Choosing moments to bound the energy of a ring of 5 sites in the attractive Hubbard model

The five sites have one orbital each, and the five bonds are 1–2–3–4–5 and 1–5. The Hamiltonian is H = −t Σ hᵢⱼ + U Σ nᵢ↑nᵢ↓, where hᵢⱼ = Σσ (c†ᵢσ cⱼσ + h.c.) hops along a bond. Here t = 1 and U = −6, so energies are in units of t.

E₀ is the lowest energy of this finite lattice model with seven electrons. Which of 11 families of constraints raise a lower bound on it most?

Bounds are rounded outwards (lower ones down, upper ones up), and in the table of candidates, shares between 1.5% and 2% are rounded down. Unless stated otherwise, gaps and percentages come from the printed numbers.

The one-electron levels are −2, −0.618 (twice) and 1.618 (twice), so seven free electrons leave an open shell, with one in the two orbitals at 1.618, at a total of −4.85. With the interaction, the best determinant found gives E₀ ≤ −20.3570, and a numerical eigenvector of spin 1/2 over 50 determinants gives E₀ ≤ −20.9590. Their difference, 0.6020, serves as the correlation energy.

A ground state chosen with total Sᶻ = ½ makes the matrix ⟨A†B⟩ positive semidefinite for A, B in any list of operators, and has ⟨A†(Σnᵢ − 7)⟩ = ⟨A†(Sᶻ − ½)⟩ = 0, so the least ⟨H⟩ under these conditions is a lower bound. The first list has 1, cᵢσ, nᵢ, nᵢ↑nᵢ↓, cᵢ↑cᵢ↓, the spins Sᵢ and their adjoints. Operators that lead to an impossible sector are set to annihilate the state. Averaging over the 10 permutations of the sites that preserve H leaves 23 unknown moments, and the bound is −22.8542, which up to rounding is the free value plus U for three pairs.

At site 1 the equations of motion are
  [c₁↑, H] = −c₂↑ − c₅↑ − 6n₁↓c₁↑,
  [n₁↓c₁↑, H] = −6n₁↓c₁↑ − (n₁↓c₂↑ − S⁻₁c₂↓ + c†₂↓c₁↑c₁↓) − (n₁↓c₅↑ − S⁻₁c₅↓ + c†₅↓c₁↑c₁↓).
They suggest some of these 11 candidates, each taken together with adjoints, spin-rotated images and i ↔ j:
- Hubbard operators: nᵢ↓cᵢ↑ on the 5 sites
- spin-flip hops: c†ᵢ↑cⱼ↓ on the 5 bonds
- triplet pairs: cᵢ↑cⱼ↑ on the 5 bonds
- charge-dressed electrons: nᵢcⱼ↑ on the 5 bonds
- pair-dressed holes: c†ⱼ↓cᵢ↑cᵢ↓ on the 5 bonds
- electron triples: cᵢ↑cᵢ↓cⱼ↑ on the 5 bonds
- exchange operators: Sᵢ·Sⱼ on the 5 bonds
- distant pair dressings: c†ₖ↓cᵢ↑cᵢ↓ on the 5 pairs i, k two bonds apart
- distant hops: c†ᵢσ cₖσ′ on the 5 pairs i, k two bonds apart
- three-site operators: the spin-½ parts of c†cc, one factor per site, on the 5 connected triples
- two-site density matrices: ρ ⪰ 0 on the 5 bonds

Each round tries every candidate left. The table gives the share of the remaining gap that it closes, and the best is kept. A row ends when its family is kept. We stop after six rounds. Figures for sets whose bounds aren't printed use unrounded values.

candidate | round 1 | round 2 | round 3 | round 4 | round 5 | round 6
Hubbard operators | 62%
spin-flip hops | 39% | 1% | 3% | 0% | 0.2% | 4%
triplet pairs | 0% | 0% | 0% | 1.8% | 11% | 26%
charge-dressed electrons | 0% | 51% | 27%
pair-dressed holes | 0% | 27% | 19% | 35%
electron triples | 0% | 9% | 0% | 4% | 22% | 30%
exchange operators | 0% | 0% | 0% | 0% | 0% | 0%
distant pair dressings | 0% | 1.5% | 1% | 12% | 16% | 41%
distant hops | 0% | 0% | 0% | 8% | 8% | 12%
three-site operators | 0% | 6% | 0.1% | 25% | 54%
two-site density matrices | 57% | 56%

round | added | moments | largest block | seconds for the kept set | E₀ ≥ | gap/correlation energy
1 | Hubbard operators | 31 | 8 | 0.02 | −21.6863 | 121%
2 | two-site density matrices | 31 | 8 | 0.03 | −21.2824 | 54%
3 | charge-dressed electrons | 55 | 11 | 0.04 | −21.1962 | 39%
4 | pair-dressed holes | 85 | 16 | 0.06 | −21.1143 | 26%
5 | three-site operators | 208 | 31 | 0.3 | −21.0311 | 12%
6 | distant pair dressings | 240 | 36 | 0.4 | −21.0016 | 7.1%

The charge-dressed electrons work together with the Hubbard operators: they raise the bound by under 0.001 in round 1, but by 0.373 in round 2. Once the two-site density matrices are in, the gain from charge-dressed electrons falls from 0.373 to 0.0862. Leaving one family out of the final set multiplies its gap by 11 (Hubbard operators), 1.32 (two-site density matrices), 3.3 (charge-dressed electrons), 3.4 (pair-dressed holes), 3.1 (three-site operators) and 1.69 (distant pair dressings).

Here are some uncertified moments of the optima found, beside the symmetry-averaged trial state's.

moment | round 1 | round 2 | round 6 | trial state
⟨n₁↑n₁↓⟩ | 0.584 | 0.574 | 0.575 | 0.574
⟨h₁₂⟩ | 0.832 | 0.815 | 0.748 | 0.748

The mean occupations per one-electron orbital, each rounded on its own, are:

level | round 1 | round 2 | round 6 | trial state
−2.000 | 1.958 | 1.908 | 1.891 | 1.892
−0.618 | 1.879 | 1.901 | 1.839 | 1.839
1.618 | 0.642 | 0.645 | 0.716 | 0.716

With the multipliers checked in interval arithmetic, the families kept give −21.0016 ≤ E₀ ≤ −20.9590. For other values of U, here is the bracket with the first list and Hubbard operators, and the share of it that one more family closes.

U | −8 | −2 | 1 | 2 | 4 | 8 | 16
E₀ ≤ | −26.749 | −9.879 | −2.506 | −0.249 | 4.079 | 12.382 | 28.590
E₀ ≥ | −27.549 | −10.149 | −2.565 | −0.409 | 3.748 | 11.870 | 27.948
spin-flip hops | 0.1% | 0% | 0% | 0% | 0% | 0% | 0%
triplet pairs | 0% | 0% | 0% | 0% | 0% | 0% | 0%
charge-dressed electrons | 50% | 41% | 10% | 10% | 15% | 20% | 23%
pair-dressed holes | 26% | 28% | 21% | 15% | 8% | 3% | 1%
electron triples | 8% | 21% | 10% | 7% | 4% | 2% | 1%
exchange operators | 0% | 0% | 0% | 0% | 0% | 0% | 0%
distant pair dressings | 2% | 1% | 3% | 2% | 1% | 0.4% | 0.1%
distant hops | 0% | 0% | 0% | 0% | 0% | 0% | 0%
three-site operators | 5% | 5% | 2% | 2% | 3% | 3% | 3%
two-site density matrices | 61% | 30% | 8% | 14% | 22% | 14% | 7%